A particle in a dodecomino

· · A · ·
· · B C D
E F G H I
J K L · ·

A to L are unit squares. Bound the lowest eigenvalue λ of the continuum −∇² in the lettered region, with ψ = 0 on its walls. Then bound the probabilities of some well-occupied squares.

Bounds, including those on probabilities, are rounded outwards (lower ones down, upper ones up). Gaps and the probabilities' ranges come from the printed bounds.

Enlarging the region lowers λ, so the enclosing 5×4 box gives λ ≥ π²(1/25 + 1/16) ≥ 1.011. Rounding it into a disc of the same area 12 also lowers it (Faber–Krahn), so λ ≥ 2.4048²π/12 ≥ 1.514. Along a wall-to-wall chord of length ℓ, the kinetic energy is at least π²/ℓ² per unit probability. Summed over the axis-parallel chords through a point, 1/ℓ² is 1/25 + 1/16 = 41/400 in G; 1/16 + 1/9 = 25/144 in B and L; 1/25 + 1/4 = 29/100 in E, F, H and I; 1/9 + 1/4 = 13/36 in C, D, J and K; 1/16 + 1 = 17/16 in A. So λ ≥ 41π²/400 ≥ 1.011.

The inscribed 3×2 rectangle BCDGHI gives λ ≤ 13π²/36 ≤ 3.565. A better trial state mixes the normalized ground states of three rectangles, each extended by zero: u₁ on BCDGHI (3×2, level 3.565), u₂ on EFGJKL (3×2, level 3.565) and u₃ on ABGL (1×4, level 10.49). Where they overlap, (∫uᵢuⱼ, ∫∇uᵢ·∇uⱼ) is (0.0346, −0.240) for u₁u₂; (0.303, 0.521) for u₁u₃; (0.214, 0.369) for u₂u₃. These are rounded to the safe side, and ψ = 10u₁ + 10u₂ + u₃ has ∫ψ² ≥ 218.26 and ∫|∇ψ|² ≤ 693.29, so λ ≤ 3.177.

Hersch's method gives each shared edge its own number p, and adds p∫ψ² over that edge to the energy on one side and −p∫ψ² on the other, which changes nothing in total. Each square then separates into intervals with these Robin coefficients at their ends (∞ at walls), and λ is at least the lowest square's level. The table gives each interval's two coefficients and its ground state, with rounded constants and coordinates measured within the square, and adds up the exact levels, each rounded down.

square | x ends: ground state | y ends: ground state | level ≥
A | (∞, ∞): sin(πx) | (−2.7, ∞): sinh(2.67(1−y)) | 9.869 − 7.153 = 2.716
B | (∞, 0.2): sin(1.69x) | (−0.8, 2.7): sinh(0.400(1−y) + 0.15) | 2.851 − 0.160 = 2.691
C | (−0.2, 0.9): cos(0.648x + 0.30) | (−0.1, ∞): sin(1.50(1−y)) | 0.419 + 2.263 = 2.682
D | (−0.9, ∞): sin(0.542(1−x)) | (0, ∞): cos(πy/2) | 0.294 + 2.467 = 2.761
E | (∞, −0.9): sin(0.542x) | (0, ∞): cos(πy/2) | 0.294 + 2.467 = 2.761
F | (0.9, −0.6): sinh(0.467x + 0.58) | (0.2, ∞): sin(1.69(1−y)) | −0.219 + 2.851 = 2.632
G | (0.6, 0.5): cos(1.00x − 0.54) | (1, 0.8): cos(1.25y − 0.68) | 1.004 + 1.554 = 2.558
H | (−0.5, 0.9): sinh(0.210(1−x) + 0.24) | (∞, 0.1): sin(1.63y) | −0.045 + 2.663 = 2.618
I | (−0.9, ∞): sin(0.542(1−x)) | (∞, 0): sin(πy/2) | 0.294 + 2.467 = 2.761
J | (∞, −0.9): sin(0.542x) | (∞, 0): sin(πy/2) | 0.294 + 2.467 = 2.761
K | (0.9, −0.1): cos(0.746x − 0.88) | (∞, −0.2): sin(1.43y) | 0.555 + 2.050 = 2.605
L | (0.1, ∞): sin(1.63(1−x)) | (∞, −1): y | 2.663

Hence λ ≥ 2.558, set by G. Subdividing tightens this. Each row below uses the optimal p on its grid for the lower bound, and Rayleigh–Ritz with piecewise biquadratic functions for the upper one. Graded parts grow as 1:3:5:… from both ends.

parts per side | numbers p | functions | lower | upper | gap/upper | time
1 | 15 | 31 | 2.632 | 2.997 | 12% | 8 ms
2 equal | 78 | 157 | 2.787 | 2.966 | 6.0% | 10 ms
4 equal | 348 | 697 | 2.874 | 2.954 | 2.7% | 30 ms
8 equal | 1464 | 2929 | 2.914 | 2.949 | 1.2% | 0.1 s
8 graded | 1464 | 2929 | 2.926 | 2.946 | 0.68% | 0.1 s
16 graded | 6000 | 12001 | 2.9396 | 2.9452 | 0.19% | 0.7 s

The certificate's 2.558 closes 73% of the gap between Faber–Krahn's 1.514 and the upper bound 2.9452.

Add a potential ±v where the ground state has probability P. As a trial state it gives λ(±v) ≤ λ ± vP, so with λ ≤ 2.9452, Hersch's lower bounds on λ(+v) and λ(−v) confine P.

place | v | λ(+v) ≥ | λ(−v) ≥ | proved range of P | best trial state
G | 0.5 | 3.0516 | 2.8062 | 21.2% to 27.8% | 24.4%
H | 0.5 | 3.0020 | 2.8546 | 11.3% to 18.2% | 14.7%
C | 0.5 | 2.9928 | 2.8639 | 9.5% to 16.3% | 12.8%
F | 0.5 | 2.9917 | 2.8648 | 9.3% to 16.1% | 12.6%